A Delsarte–Yudin test of the roots of D₅ as a ground state of exp(−2r)/r on S⁴

N = 40 classical particles lie on the unit sphere in ℝ⁵, and r is the chord between two. The energy E sums exp(−2r)/r over all 780 pairs, and E₀ is its minimum. The candidate is the vectors in ℝ⁵ with 2 entries ±1 and any others 0, normalized.

Bounds are rounded outwards (lower ones down, upper ones up). Unlike other decimals, differences from a bound (also as percentages) use its printed value, and shares of the slack are rounded so that they add up.

A vector that shares j nonzero positions with a given one, i of them with the opposite sign, can be chosen in C(2, j) C(j, i) C(3, 2 − j) 2^(2 − j) ways, and the inner product is (j − 2i)/2.

Write exp(−2r)/r as f(t), with t = x·y = 1 − r²/2. The zonal polynomials of S⁴ are P₁ = t, P₂ = (5t² − 1)/4, P₃ = (7t³ − 3t)/4, P₄ = (21t⁴ − 14t² + 1)/8, P₅ = (33t⁵ − 30t³ + 5t)/8, P₆ = (429t⁶ − 495t⁴ + 135t² − 5)/64, … Decimals are calculated from unrounded values, and then rounded.
t | partners n | f | P₂ | P₃ | P₄ | P₅
−1 | 1 | 0.00915782 | 1 | −1 | 1 | −1
−1/2 | 12 | 0.0180717 | 1/16 | 5/32 | −19/128 | 7/256
0 | 14 | 0.0417941 | −1/4 | 0 | 1/8 | 0
1/2 | 12 | 0.135335 | 1/16 | −5/32 | −19/128 | −7/256
So E/N = ½ Σ n f = 1.21758. The candidate's structure factors S_k = 1 + Σ n P_k are S₁ = 0, S₂ = 0, S₃ = 0, S₄ = 3/16, S₅ = 0, S₆ = 1331/512, so it's a 3-design. Any configuration's S_k are sums of squares, and for h = Σ c_k P_k,
2E/N = 40c₀ − h(1) + Σ n (f − h) + Σ_(k≥1) c_k S_k.
A bound needs h ≤ f and c₁, c₂, … ≥ 0.

Interpolating f at its own −1, −1/2, −1/2, 0, 0, 1/2, 1/2 gives Newton coefficients 0.00915782, 0.0178278, 0.0181271, 0.0229798, 0.0250387, 0.0506573, 0.0977667, and h = 0.0785406 + 0.169716 P₁ + 0.192638 P₂ + 0.159478 P₃ + 0.10042 P₄ + 0.0478321 P₅ + 0.0145852 P₆. It proves E₀/N ≥ 1.1892, and misses the candidate by (c₄S₄ + c₆S₆)/2 ≈ 0.0284.

In an ideal 5-design, the 39 partners would have Σt = −1, Σt² = 7, Σt³ = −1, Σt⁴ = 17/7, Σt⁵ = −1. Gauss quadrature puts them at the roots of 14t³ + 7t² − 4t − 1, that is at −0.7534, −0.2063, 0.4597, with weights 5.36, 18.66, 14.98. Let h touch f nearby. The divided differences of f at −3/4, −3/4, −1/5, −1/5, 3/7, 3/7 are
order 0: 0.0126761, 0.0126761, 0.0291261, 0.0291261, 0.110266, 0.110266
order 1: 0.017173, 0.0299091, 0.0497375, 0.129087, 0.302773
order 2: 0.0231565, 0.0360516, 0.126238, 0.276318
order 3: 0.0234456, 0.0765216, 0.238765
order 4: 0.0450342, 0.137661
order 5: 0.0785922
Newton's products expand as
t + 3/4 = 3/4 + P₁
(t + 3/4)² = 61/80 + (3/2) P₁ + (4/5) P₂
(t + 3/4)²(t + 1/5) = 181/400 + (723/560) P₁ + (34/25) P₂ + (4/7) P₃
(t + 3/4)²(t + 1/5)² = 2441/7000 + (1539/1400) P₁ + (2243/1500) P₂ + (38/35) P₃ + (8/21) P₄
(t + 3/4)²(t + 1/5)²(t − 3/7) = 69/980 + (4481/14700) P₁ + (1261/2100) P₂ + (39957/53900) P₃ + (412/735) P₄ + (8/33) P₅
So h = 0.0750594 + 0.15564 P₁ + 0.164945 P₂ + 0.120554 P₃ + 0.0612103 P₄ + 0.0190527 P₅. The slack f − h = (t + 3/4)²(t + 1/5)²(t − 3/7)² f⁽⁶⁾(ξ)/720 is nonnegative, like every derivative of f. Hence E₀/N ≥ (40c₀ − h(1))/2 ≈ (40 × 0.0750594 − 0.596461)/2, and
1.2029 ≤ E₀/N ≤ 1.2176.

These bounds differ by 0.0147, which is 2.7% of the 0.550 saved over random positions. Of the slack, 10.9% comes from t = −1, 10.3% from t = −1/2, 15.3% from t = 0, 24.2% from t = 1/2 and 39.3% from S₄. The candidate is not a ground state: numerical descent reaches a verified E/N ≤ 1.2095, which is below the candidate's E/N by 0.00808, or 55% of the gap. So 1.2029 ≤ E₀/N ≤ 1.2095.

Lower degrees give 0.77 (degree 1, contacts at −0.026), 0.97 (degree 2, contacts at −1, 0.158), 1.146 (degree 3, contacts at −0.483, 0.365) and 1.189 (degree 4, contacts at −1, −0.333, 0.429).